Delsarte–Yudin and Cohn–Woo three-point bounds for 42 particles on the sphere S⁶ with the Riesz repulsion 1/√r

N = 42 classical particles lie on the unit sphere in ℝ⁷, and r is the chord between two. The energy E sums 1/√r over all 861 pairs, and E₀ is its minimum.

Bounds are rounded outwards (lower ones down, upper ones up). The percentages that pairs and triples leave or close come from the printed bounds.

With t = x·y = 1 − r²/2, a pair has f(t) = 1/(2 − 2t)^(1/4). The zonal polynomials of S⁶ are P₁ = t, P₂ = (7t² − 1)/6, P₃ = (3t³ − t)/2, P₄ = (33t⁴ − 18t² + 1)/16, P₅ = (143t⁵ − 110t³ + 15t)/48, … By the addition theorem, each structure factor S_k = 1 + (1/21) Σ_pairs P_k(t) is a sum of squares. For h = Σ c_k P_k,
E = 882 c₀ − 21 h(1) + Σ_pairs (f − h) + 21 Σ_(k≥1) c_k S_k,
so E₀ ≥ 882 c₀ − 21 h(1) if h ≤ f and c₁, c₂, … ≥ 0.

Where should h touch f? The uniform moments are ⟨t^j⟩ = 0, 1/7, 0, 1/21, 0, … If S₁ to S_m vanished, a particle's 41 partners would have Σ t^j = 42⟨t^j⟩ − 1 = −1, 5, −1, 1, −1, … up to j = m. Rule m, the Gauss or Radau quadrature for these sums, puts w partners at each root t of a polynomial. As f's derivatives are nonnegative, its Hermite interpolant there is an h ≤ f. Each has c_k ≥ 0, and proves E₀ ≥ 21 Σ w f. The last column is the rule's own 1 + Σ w P_(m+1)(t), which no real configuration can make negative. All entries are calculated from the unrounded t and w.
m | polynomial | t (w) | f(t) | lower bound | S_(m+1)
1 | 41t + 1 | −0.024 (41) | 0.8358 | 719.6 | −5.8
2 | (t + 1)(10t − 1) | −1 (4.64), 1/10 (36.36) | 0.7071, 0.8633 | 728.12 | −5.4
3 | 17t² + 3t − 2 | −0.442 (16.8), 0.266 (24.2) | 0.7673, 0.9085 | 732.375 | −0.49
4 | (t + 1)(9t² + t − 1) | −1 (0.43), −0.393 (17.8), 0.282 (22.78) | 0.7071, 0.7740, 0.9136 | 732.575 | 1.3
At m = 5, 3t³ + 9t² + t − 1 has a root outside (−1, 1). Rule 4 has S₆ = 2.7, S₇ = −0.0022, S₈ = 0.77, S₉ = 0.85, S₁₀ = 1.6. Imposing S_k ≥ 0 up to k = 18 gives 732.575.

For an explicit h of degree 4, round the nodes to −1, −0.4, −0.4, 0.3, 0.3 (doubled where h is tangent). Calculated unrounded and shown to 6 decimals, f's divided differences are
order 0: 0.707107, 0.773055, 0.773055, 0.919323, 0.919323
order 1: 0.109914, 0.138046, 0.208954, 0.32833
order 2: 0.046886, 0.101297, 0.170537
order 3: 0.041855, 0.098914
order 4: 0.043892
h = 0.707107 + 0.109914(t + 1) + 0.046886(t + 1)(t + 0.4) + 0.041855(t + 1)(t + 0.4)² + 0.043892(t + 1)(t + 0.4)²(t − 0.3)
= 0.840365 + 0.210117t + 0.140659t² + 0.107692t³ + 0.043892t⁴
= 0.862549 + 0.246014 P₁ + 0.141086 P₂ + 0.071795 P₃ + 0.021281 P₄.
Here f − h = (t + 1)(t + 0.4)²(t − 0.3)² f⁽⁵⁾(ξ)/120 ≥ 0, h(1) = 1.342725 and E₀ ≥ 732.57.

Could real particles follow rule 4? Call its shells A, B, C. The polynomials ℓ_a = Σ ℓ_ak P_k that are 1 on shell a and 0 on the others are 0.0408 + 0.1429 P₁ + 1.102 P₂, 0.3404 − 1.7506 P₁ − 2.091 P₂, 0.6188 + 1.6078 P₁ + 0.989 P₂. Sums of their products would be uniform averages, so a pair in shell c, at t, would carry 42 Σ ℓ_ak ℓ_bk P_k(t)/n_k − ℓ_a(1)δ_bc − ℓ_b(1)δ_ac triangles with the other sides a and b, where n_k = 1, 7, 27 counts harmonics. The table uses the unrounded t and ℓ, and takes each triangle on one of its sides.
ab on c | Gram determinant | count
AA on A | −4 | −0.735
AB on A | −1.942 | 2.001
AC on A | −0.515 | −1.837
BB on A | −0.619 | −6.722
BC on A | −0.012 | 22.517
CC on A | −0.319 | 2.095
BB on B | 0.414 | 4.727
BC on B | 0.698 | 12.231
CC on B | 0.623 | 10.002
CC on C | 0.806 | 13.92
The count is negative for AA on A, AC on A and BB on A. The count is positive, although a negative determinant forbids the triangle, for AB on A, BC on A and CC on A.

For three distinct particles x, y, z let u = x·y, v = x·z, p = y·z − uv and q = (1 − u²)(1 − v²). The zonal polynomials of the azimuths about x become Q₀ = 1, Q₁ = p, Q₂ = (6p² − q)/5, Q₃ = (8p³ − 3pq)/5, Q₄ = (80p⁴ − 48p²q + 3q²)/35, Q₅ = (24p⁵ − 20p³q + 3pq²)/7, … Averaged over triples, M_k[i, j] = 40⟨u^i v^j Q_k⟩ + ⟨u^(i+j) (1 − u²)^k⟩ is positive semidefinite, by the same addition theorem, and the Gram determinant requires q ≥ p². A semidefinite program adds this up to total degree D, and interval arithmetic verifies its bound.
D | moments | nearest shells t (w) with w > 0.06, uncertified | lower bound | seconds
8 | 40 | −1 (0.1), −0.86 (0.7), −0.38 (17.6), 0.28 (22.6), 0.52 (0.1) | 732.603 | 0.1
10 | 66 | −1 (0.1), −0.82 (0.9), −0.39 (15.9), −0.16 (2), 0.29 (22.1) | 732.627 | 0.9
12 | 101 | …, −0.84 (0.2), −0.55 (5.2), −0.31 (13.2), 0.13 (1.7), 0.3 (20.6) | 732.640 | 1.3
14 | 146 | …, −0.6 (3.2), −0.36 (13.8), −0.09 (1.8), 0.19 (4.1), 0.31 (17.9) | 732.648 | 7.3
16 | 203 | …, −0.4 (6.8), −0.29 (8.2), 0.12 (1.6), 0.27 (13.6), 0.33 (7.2) | 732.650 | 16

The best of 1000 numerical descents has, numerically, 10 kinds of site, with t from −0.723 to 0.467. Its verified energy gives 732.650 ≤ E₀ ≤ 732.759. Random positions average 745.73, so the correlation energy (the amount that the upper bound saves) is 12.97. Pairs alone leave 1.4% of the correlation energy. Triples close 15.2% of that at D = 8, 28.3% at D = 10, 35.3% at D = 12, 39.7% at D = 14 and 40.8% at D = 16, leaving 0.84%.

At D = 10 the gain over pairs (uncertified) falls to 86% without M₀, 17% without M₁, 40% without M₂ and 31% without M₃. It stays above 95% without any one of q ≥ p², M₄ and M₅. At D = 16, S₁ to S₈ are 0, 0.00023, 0, 0.033, 1.5, 2.1, 0.49, 0.66 in the relaxed optimum (where 0 means under 10⁻⁴) and 1.3×10⁻⁸, 0.00046, 0.0062, 0.043, 1.8, 1.6, 0.70, 0.77 in the trial. On the trial, the certificate's slack comes from penalized triangles (37%), M₃ (30%), M₂ (14%), M₄ (9%), M₀ (6%) and smaller terms (4%). No pair's slack can exceed the gap, so interval bounds on it show that a ground state has every r ≥ 0.26.